Torsional levels of chloro(chloromethyl)silane

Let φ be the Cl–Si–C–Cl dihedral angle of chloro(chloromethyl)silane (SMILES ClC[SiH2]Cl). In cm⁻¹, on 2π-periodic functions,

H = −(d/dφ)F(d/dφ) + V, F = 0.815 + 0.243 cos φ + 0.2 cos 2φ + 0.087 cos 3φ + 0.036 cos 4φ,
V = 755 + 315 cos φ + 43 cos 2φ + 483 cos 3φ.

V was fitted to MP2/def2-TZVP energies along a relaxed scan (rms error 5 cm⁻¹), and F to the inverse reduced moment of inertia; the rounded numbers define H. Let E₀ < E₁ < … be the levels whose states are even in φ. Bound the ground level E₀ and the spacings above it, and find what they prove about the shape of chloro(chloromethyl)silane. All claims are about this model, not about experiment.

Bounds, including derived ones, the tabulated min U and any figure marked "at least", are rounded outwards (lower ones down, upper ones up). Percentages come from the printed numbers.

Between 0° and 180°, V peaks at 0° (1596.0) and 117° (1063.8). The well at 65° has V = 393.876 and V″ = 4191.69, so its harmonic quantum is √(2·0.700666·4191.69) = 76.642 and its harmonic ground level 432.197. The well at 180° has V = 0.000 and V″ = 4490.00, so its harmonic quantum is √(2·0.721000·4490.00) = 80.465 and its harmonic ground level 40.233.

For any S(φ), Barta's inequality with exp S gives E₀ ≥ min U, where U = V − (FS′)′ − FS′². A cosine series S makes U a polynomial in cos φ, whose minimum is checked by Sturm's theorem.

S = −25 cos φ gives U ≈ 531.6 + 272.8 cos φ + 236.9 cos 2φ + 487.6 cos 3φ + 15.6 cos 4φ + 11.3 cos 5φ + 5.6 cos 6φ, with the minima 32.2 at 67° and 18.0 at 180°.

S = −31.38 cos φ + 5.91 cos 2φ gives a U with the minima 39.770 at 81° and 39.616 at 175°.

S = −13.972985 cos φ + 15.1437 cos 2φ + 2.1629 cos 3φ gives a U with the minima 39.71848 at 44°, 39.71847 at 143° and 39.71127 at 175°.

cosines in S | best min U found | distance to the upper bound 39.716339, relative to the zero-point energy 39.7 | time
1 | 18.0 | 55% | 80 ms
2 | 39.61 | 0.27% | 100 ms
3 | 39.7112 | 0.013% | 200 ms
4 | 39.716324 | 3.8×10⁻⁵% | 300 ms

Excited levels need another argument. Keep cos mφ for m ≤ M. Within the omitted waves H ≥ 0.65m², and only the first 4 of them couple back, so a finite matrix bounds every level from below. That floor passes E₃ only from m ≈ √(432.2/0.65) = 25.8. The upper ends are Ritz values, and the results after this table use M = 48. Rows that would repeat the one above are left out.

M | E₀ | E₃ | time
8 | [−108, 66] | [93, 622] | 8 ms
16 | [15, 41] | [175, 452] | 10 ms
24 | [39.7098, 39.7191] | [326, 433] | 20 ms
32 | [39.716337, 39.716340] | [432.191292, 432.191340] | 30 ms
40 | [39.716338, 39.716339] | [432.191334, 432.191335] | 40 ms

In this table Barta's bound with 4 cosines is passed at M = 32. The lowest harmonic level, 40.233, is too high by at least 0.51.

With E₁ in [195.3886, 195.3887], the spacing E₁ − E₀ is 155.67 to 155.68. The same truncation works in the other sector, where the bounds are subtracted before rounding. Among sin mφ, the lowest level is 78.726 to 78.727 above E₀. E₀ is about 1024.1 below the lowest peak, at 117°.

Which levels belong to the well at 65°? A Ritz vector's residual, over the certified distance to the neighbouring levels, bounds the error in any probability (Davis–Kahan), here by 6×10⁻⁶. The weights from 0° to 117°, with its symmetric images, are:

level | energy | weight
E₀ | [39.716338, 39.716339] | ≤ 0.001
E₁ | [195.3886, 195.3887] | ≤ 0.001
E₂ | [343.7808, 343.7809] | ≤ 0.001
E₃ | [432.191334, 432.191335] | ≥ 0.999

So E₃ is the first of these levels to lie mostly in that range, and it is below the well's rim, 1063.8. That conformer of chloro(chloromethyl)silane is 392.47 to 392.48 cm⁻¹ above the ground level. Against the well at 180°, the minima alone would say 393.88, and the harmonic levels 391.96.

Gaps and ratios use the printed bounds unless stated. Intermediate decimals and uncertified values are each rounded from full precision, but the harmonic levels and the differences between wells use the printed ones.